Ground state of 3 logarithmic charges on the interval (−2, 3) beside 3 fixed charges

3 classical unit charges move on the interval (−2, 3), with the pair energy −ln|x − x′|. Each also has the energy U(x) = −(3/2) ln|x + 2| − 3 ln|x| − 3 ln|x − 3|, from a charge 3/2 fixed at −2, a charge 3 fixed at 0 and a charge 3 fixed at 3. Find the lowest energy E₀, and how many charges lie on each side of 0.

Bounds, including the cost of any other n, are rounded outwards (lower ones down, upper ones up). Gaps come from the printed bounds.

With the order fixed, and the number n of charges left of 0, every term is convex, so the energy lies above its tangent plane and a stationary point is that sector's minimum. Following Stieltjes, let y = Π(x − x_i). The force on x_i from the other mobile charges is y″/(2y′), and must equal U′ = −(3/2)/(x + 2) − 3/x − 3/(x − 3). So (x³ − x² − 6x)y″ + (15x² − 3x − 36)y′ vanishes at all 3 zeros of y, and is a multiple of y. The leading power fixes the factor as 51x + λ, with λ still free.

Moving 51xy to the left leaves a tridiagonal eigenvalue problem for λ:
1 ↦ −51x
x ↦ −36x² − 3x − 36
x² ↦ −19x³ − 8x² − 84x
x³ ↦ −15x³ − 144x²
The leading minors of λ minus this matrix, by the three-term recursion, are
λ
λ² + 3λ − 1836
λ³ + 11λ² − 4836λ − 14688
λ⁴ + 26λ³ − 7407λ² − 95436λ + 4802976

The last has 4 real roots. Each gives a y with a different n, as isolating its zeros in interval arithmetic shows, so every sector is covered. Σx and E use the unrounded zeros.
λ | Σx | zeros | n | E, at least
−89.951 | −3.945 | −1.749, −1.354, −0.841 | 3 | −10.9908
−33.41 | −0.969 | −1.675, −1.149, 1.856 | 2 | −14.9343
20.903 | 1.89 | −1.537, 1.323, 2.104 | 1 | −14.979201
76.457 | 4.814 | 0.941, 1.618, 2.254 | 0 | −11.1059
Each sector attains its E, so −14.979201 ≤ E₀ ≤ −14.979200, with n = 1. Any other n costs at least 0.044 more. For n = 1, y ≈ x³ − 1.890x² − 2.483x + 4.276.

Cluster bounds, for comparison. Averaging over all subsets of m charges, E is 6/(m(m − 1)) times the mean energy of a subset in the weaker field tU, with t = (m − 1)/2. The same equation gives a subset's minimum. The last column is the gap per pair, relative to the unit coupling.
m | t | best positions | minimum | factor | lower bound | gap
2 | 1/2 | −1.533, 1.848 | −5.69909 | 3 | −17.098 | 71%